The order of the low levels of LiH₃⁴⁺ (line with spacings R, 2R/3 and R, R = 1.5 bohr)

Two electrons move in the continuum around fixed nuclei: Li, H(1), H(2) and H(3) lie on a line in that order, with spacings R, 2R/3 and R, where R = 1.5. In atomic units Ĥ = h₁ + h₂ + 1/r₁₂, with h = −∇²/2 − 3/r_Li − 1/r_H(1) − 1/r_H(2) − 1/r_H(3). Energies omit the nuclear repulsion, 1/1 + 1/1.5 + 3/1.5 + 1/2.5 + 3/2.5 + 3/4 ≈ 6.017. The point group is C∞v, of whose rotations about the z axis only multiples of 45° are used to sort the states. Levels are numbered 1¹Σ⁺, 2¹Σ⁺, … in each sector. How much of their order can be proved?

Bounds are rounded outwards (lower ones down, upper ones up). Gaps come from the printed numbers.

The states of h below −0.84 are counted by the eigenvalues above 1 of its Birman–Schwinger kernel. Expanding that in 2024 Sturmians, with a bound on the rest, shows that eigenvalue number 30 is at most 0.979, so there are only 29: 11×σ + 5×π + 3×δ + φ. Gaussian orbitals |i⟩ approximate those, and 2×π + 4×σ more allow for correlation. Bounds on their residuals prove h ≥ Σ eᵢ|i⟩⟨i| − 0.84(1 − P), where P projects on all 37. These are the main ones used below, with their radius about the centre of charge, their mean inverse distance from each kind of centre (which shows where they sit) and their e:

orbital | √⟨r²⟩ | ⟨1/r_Li⟩ | ⟨1/r_H(1)⟩ | ⟨1/r_H(2)⟩ | ⟨1/r_H(3)⟩ | e
1σ | 1.42 | 2.98 | 0.69 | 0.41 | 0.25 | −5.835
2σ | 1.16 | 0.66 | 1.41 | 1.11 | 0.46 | −3.476
3σ | 1.98 | 0.56 | 0.75 | 0.94 | 0.80 | −2.498
1π | 1.80 | 0.77 | 0.65 | 0.46 | 0.29 | −2.360
4σ | 2.5 | 0.80 | 0.45 | 0.33 | 0.22 | −2.036
5σ | 2.6 | 0.50 | 0.60 | 0.71 | 0.76 | −1.824
2π | 2.3 | 0.50 | 0.55 | 0.57 | 0.41 | −1.760
6σ | 2.8 | 0.45 | 0.54 | 0.45 | 0.51 | −1.525

Without repulsion a configuration has its bare energy, the sum of its e. A state with an electron outside P is only known to lie above −5.835 − 0.84 = −6.675, a ceiling on every bound from these orbitals. Bazley's projection restores part of the repulsion: by Cauchy–Schwarz, 1/r₁₂ is at least the operator that is (Q r₁₂ Q)⁻¹ on a set Q of configurations and 0 elsewhere, so that replacement lowers every level. Here Q holds all 1369 products, and the true Ĥ in the same space gives upper bounds (46 s). Each gap is relative to the level's distance below the one-electron ion at −5.833.

level | leading configuration (uncertified) | its bare energy | lower | upper | gap
1¹Σ⁺ | (1σ)² 95% | −5.835 − 5.835 = −11.670 | −10.121 | −9.962 | 3.9%
1³Σ⁺ | 1σ 2σ 97% | −5.835 − 3.476 = −9.311 | −8.768 | −8.755 | 0.44%
2¹Σ⁺ | 1σ 2σ 91% | −5.835 − 3.476 = −9.311 | −8.716 | −8.683 | 1.2%
2³Σ⁺ | 1σ 3σ 91% | −5.835 − 2.498 = −8.333 | −7.888 | −7.874 | 0.69%
3¹Σ⁺ | 1σ 3σ 82% | −5.835 − 2.498 = −8.333 | −7.844 | −7.812 | 1.6%
1³Π | 1σ 1π 90% | −5.835 − 2.360 = −8.195 | −7.579 | −7.564 | 0.87%
1¹Π | 1σ 1π 83% | −5.835 − 2.360 = −8.195 | −7.546 | −7.522 | 1.4%
3³Σ⁺ | 1σ 4σ 78% | −5.835 − 2.036 = −7.871 | −7.311 | −7.296 | 1.0%
4¹Σ⁺ | 1σ 4σ 62% | −5.835 − 2.036 = −7.871 | −7.264 | −7.230 | 2.4%
4³Σ⁺ | 1σ 5σ 72% | −5.835 − 1.824 = −7.659 | −7.209 | −7.187 | 1.6%
5¹Σ⁺ | 1σ 5σ 61% | −5.835 − 1.824 = −7.659 | −7.168 | −7.129 | 3.0%
2³Π | 1σ 2π 83% | −5.835 − 1.760 = −7.595 | −7.150 | −7.133 | 1.3%
2¹Π | 1σ 2π 74% | −5.835 − 1.760 = −7.595 | −7.125 | −7.096 | 2.3%
5³Σ⁺ | 1σ 6σ 90% | −5.835 − 1.525 = −7.360 | −6.991 | −6.971 | 1.8%

The same calculation puts every other level at −6.966 or above, so exactly 5·1 + 2·2 + 5·3 + 2·6 = 36 states lie lower, counting each level's spin and spatial degeneracy. The proved order is 1¹Σ⁺ < 1³Σ⁺ < 2¹Σ⁺ < 2³Σ⁺ < 3¹Σ⁺ < 1³Π < 1¹Π < 3³Σ⁺ < 4¹Σ⁺ < 4³Σ⁺ < {5¹Σ⁺, 2³Π} < 2¹Π < 5³Σ⁺, with overlapping enclosures in braces.

Separate Temple–Lehmann bounds with correlated Gaussians narrow 1¹Σ⁺ to [−9.9745959, −9.9745848], 1³Σ⁺ to [−8.7564185, −8.7563222] and 1³Π to [−7.567200, −7.566478].

Where one configuration makes up at least half of both a triplet and a singlet of the same symmetry, the best of these enclosures test Hund's rule. The means are those of the pure configuration in each spin:

configuration | levels | ⟨r₁₂⟩ | ⟨1/r₁₂⟩ | singlet − triplet | lower level
1σ 2σ | 1³Σ⁺, 2¹Σ⁺ | 1.98, 1.91 | 0.582, 0.676 | [0.0403222, 0.0734185] | triplet
1σ 3σ | 2³Σ⁺, 3¹Σ⁺ | 2.72, 2.67 | 0.485, 0.569 | [0.030, 0.076] | triplet
1σ 1π | 1³Π, 1¹Π | 1.73, 1.63 | 0.695, 0.803 | [0.020478, 0.045200] | triplet
1σ 4σ | 3³Σ⁺, 4¹Σ⁺ | 1.88, 1.83 | 0.631, 0.763 | [0.032, 0.081] | triplet
1σ 5σ | 4³Σ⁺, 5¹Σ⁺ | 3.03, 3.00 | 0.455, 0.507 | [0.019, 0.080] | triplet
1σ 2π | 2³Π, 2¹Π | 2.65, 2.62 | 0.471, 0.511 | [0.008, 0.054] | triplet